Cutting a 12-site piece of the triangular lattice into fragments: lower bounds in the extended Hubbard model

The sites, with one orbital each, lie on a triangular grid:

   1   2
 3   4       5   6
   7   8   9  10
    11  12

The 20 nearest-neighbour bonds are 1–2, 3–4, 5–6, 7–8–9–10, 11–12, 1–3, 1–4, 2–4, 3–7, 4–7, 4–8, 5–9, 5–10, 6–10, 7–11, 8–11, 8–12 and 9–12. The Hamiltonian is H = −t Σ hᵢⱼ + U Σ nᵢ↑nᵢ↓ + V Σ (nᵢ − 1)(nⱼ − 1), where hᵢⱼ = Σσ (c†ᵢσ cⱼσ + h.c.) hops along a bond. Here t = −1, U = 4 and V = 1.5 on the bonds, so energies are in units of |t|.

We bound E₀, the lowest energy of this finite lattice model with 13 electrons, using interacting pieces of at most six sites.

Bounds are rounded outwards (lower ones down, upper ones up). Gaps and percentages come from the printed numbers.

From above, the best determinant found gives −7.439 and a Lanczos vector of spin 1/2 over 731,808 determinants gives E₀ ≤ −8.584, with a hopping energy of −16.6. For a lower bound, put xᵢ = nᵢ − 1 and qᵢ = xᵢ²/2. Since Σxᵢ = 1, the on-site terms equal 4Σqᵢ + 2, and any multiple μ(Σxᵢ − 1) can be subtracted. If H is cut into pieces, E₀ is at least the sum of their lowest eigenvalues, each taken over all electron numbers N and spins S (Anderson's bound).

Start with the bonds. Each term is shared equally among those of the 20 pieces that contain it. Here μ = 4.2, which leaves a constant of 6.2. Like pieces share a row.

piece | how many | N, S | energy ≥
h₁₂ + (4/3)q₁ + 2q₂ − 1.4x₁ − 2.1x₂ + 1.5x₁x₂ | 3 | 2, 0 | −2.029
h₁₃ + (4/3)(q₁ + q₃) − 1.4(x₁ + x₃) + 1.5x₁x₃ | 3 | 2, 0 | −2.086
h₁₄ + (4/3)q₁ + 0.8q₄ − 1.4x₁ − 0.84x₄ + 1.5x₁x₄ | 4 | 2, 0 | −2.323
h₂₄ + 2q₂ + 0.8q₄ − 2.1x₂ − 0.84x₄ + 1.5x₂x₄ | 1 | 2, 0 | −2.429
h₃₇ + (4/3)q₃ + q₇ − 1.4x₃ − 1.05x₇ + 1.5x₃x₇ | 5 | 2, 0 | −2.210
h₄₇ + 0.8q₄ + q₇ − 0.84x₄ − 1.05x₇ + 1.5x₄x₇ | 3 | 2, 0 | −2.337
h₄₈ + 0.8(q₄ + q₈) − 0.84(x₄ + x₈) + 1.5x₄x₈ | 1 | 2, 0 | −2.381

So E₀ ≥ 6.2 − 3×2.029 − 3×2.086 − 4×2.323 − 2.429 − 5×2.210 − 3×2.337 − 2.381 = −38.308. The pieces' ground states disagree: ⟨q₂⟩ is 0.266 in {1, 2} but 0.328 in {2, 4} (the symmetry-averaged trial state has 0.152). Moving a little of a term to the piece where it contributes the higher energy raises the sum.

The next table tunes the shares, then adds a free-electron piece that spans the whole graph (its minimum is −Σ|one-electron levels|), and then lets overlapping pieces trade terms Sᵢ·Sⱼ, xᵢxⱼ and longer hops that cancel in the sum. Each entry has its own tuned μ. A piece that lies inside a larger one is dropped.

pieces | how many | sites in each | equal | tuned | free piece | trades | gap/hopping energy | seconds
bonds | 20 | 2 | −38.20 | −37.15 | −19.42 | −19.42 | 65% | 3.4
stars (a site and its neighbours) | 5 | 4–6 | −12.31 | −10.01 | −9.91 | −9.60 | 6.1% | 14
connected triples | 34 | 3 | −22.19 | −16.60 | −12.42 | −12.20 | 22% | 9.2
triangles | 9 | 3 | −18.23 | −17.70 | −12.47 | −12.47 | 23% | 1.6
connected sets of four | 58 | 4 | −22.19 | −11.33 | −10.83 | −10.67 | 13% | 91
fused triangles (joined in pairs where they share a bond) | 7 | 4 | −13.21 | −11.55 | −10.85 | −10.70 | 13% | 1.3

For the stars, the three steps remove 62%, 3% and 8% of the equal shares' gap.

Here is a whole certificate on the stars, with the shares from the column “free piece” rounded. Here μ = 0.5, which leaves a constant of 2.5. A piece's slack is its mean in the trial state less its bound.

piece | copies | N, S | energy ≥ | slack
0.92h₁₂ + 0.85h₁₃ + 0.84h₁₄ + 0.89h₂₄ + 0.76h₃₄ + 0.44h₃₇ + 0.41h₄₇ + 0.26h₄₈ + 0.15h₇₈ + 4(q₁ + q₂) + 3.62q₃ + 3.57q₄ + 1.17q₇ + 0.56q₈ − 0.49x₁ − 0.47x₂ − 0.46x₃ − 0.3x₄ − 0.22(x₇ + x₈) + 1.5(x₁x₂ + x₁x₃ + x₁x₄ + x₂x₄) + 1.43x₃x₄ + 1.03x₃x₇ + 1.1x₄x₇ + 0.83x₄x₈ + 0.05x₇x₈ | 1 | 6, 0 | −2.920 | 0.228
0.06h₃₄ + 0.23h₃₇ + 0.19(h₄₇ + h₇,₁₁) + 0.08h₄₈ + 0.17h₇₈ + 0.05h₈,₁₁ + 0.38q₃ + 0.17q₄ + 1.84q₇ + 0.16q₈ + 0.35q₁₁ − 0.06x₃ − 0.01x₄ − 0.18x₇ − 0.03x₈ − 0.07x₁₁ + 0.07x₃x₄ + 0.47x₃x₇ + 0.34x₄x₇ + 0.06x₄x₈ + 0.38x₇x₈ + 0.58x₇x₁₁ + 0.1x₈x₁₁ | 1 | 6, 1 | −0.560 | 0.157
0.09h₄₇ + 0.35h₄₈ + 0.33h₇₈ + 0.46h₇,₁₁ + 0.51h₈₉ + 0.67h₈,₁₁ + 0.74h₈,₁₂ + 0.55h₉,₁₂ + 0.71h₁₁,₁₂ + 0.26q₄ + 0.99q₇ + 3.22q₈ + 1.55q₉ + 3.65q₁₁ + 3.88q₁₂ − 0.26x₄ − 0.15x₇ − 0.38x₈ − 0.01x₉ − 0.45x₁₁ − 0.52x₁₂ + 0.06x₄x₇ + 0.61x₄x₈ + 1.07x₇x₈ + 0.92x₇x₁₁ + 1.37x₈x₉ + 1.4x₈x₁₁ + 1.44x₈x₁₂ + 1.33x₉x₁₂ + 1.5x₁₁x₁₂ | 1 | 7, 1/2 | −2.441 | 0.438
0.93(h₅₆ + h₆,₁₀) + 0.67(h₅₉ + h₉,₁₀) + 0.88h₅,₁₀ + 3.87(q₅ + q₁₀) + 4q₆ + 1.87q₉ − 0.58(x₅ + x₁₀) − 0.49x₆ − 0.72x₉ + 1.5(x₅x₆ + x₆x₁₀) + 1.31(x₅x₉ + x₉x₁₀) + 1.42x₅x₁₀ | 1 | 5, 1/2 | −2.296 | 0.143
0.06(h₅₉ + h₉,₁₀) + 0.02h₅,₁₀ + 0.05(h₈₉ + h₉,₁₂) + 0.13(q₅ + q₁₀) + 0.06q₈ + 0.58q₉ + 0.12q₁₂ − 0.02(x₅ + x₁₀) − 0.01(x₈ + x₁₂) − 0.03x₉ + 0.19(x₅x₉ + x₉x₁₀) + 0.08x₅x₁₀ + 0.13x₈x₉ + 0.06x₈x₁₂ + 0.17x₉x₁₂ | 1 | 7, 1/2 | −0.147 | 0.058
0.08h₁₂ + 0.15h₁₃ + 0.16h₁₄ + 0.11h₂₄ + 0.18h₃₄ + 0.33h₃₇ + 0.31(h₄₇ + h₄₈) + 0.07(h₅₆ + h₆,₁₀) + 0.27(h₅₉ + h₉,₁₀) + 0.1h₅,₁₀ + 0.35(h₇₈ + h₇,₁₁) + 0.44h₈₉ + 0.28h₈,₁₁ + 0.26h₈,₁₂ + 0.4h₉,₁₂ + 0.29h₁₁,₁₂ − 0.01(x₁ + x₆) − 0.03x₂ + 0.02(x₃ + x₁₁) + 0.07x₄ + 0.1(x₅ + x₁₀) + 0.05x₇ + 0.14x₈ + 0.26x₉ + 0.03x₁₂ | 1 | free | −4.062 | 0.318

So E₀ ≥ 2.5 − 2.920 − 0.560 − 2.441 − 2.296 − 0.147 − 4.062 = −9.926. The slacks add up to 1.342, which is this certificate's gap, and 33% of that lies in the piece on {4, 7, 8, 9, 11, 12}. The best entry in the table of all the cuts gives −9.60 ≤ E₀ ≤ −8.584.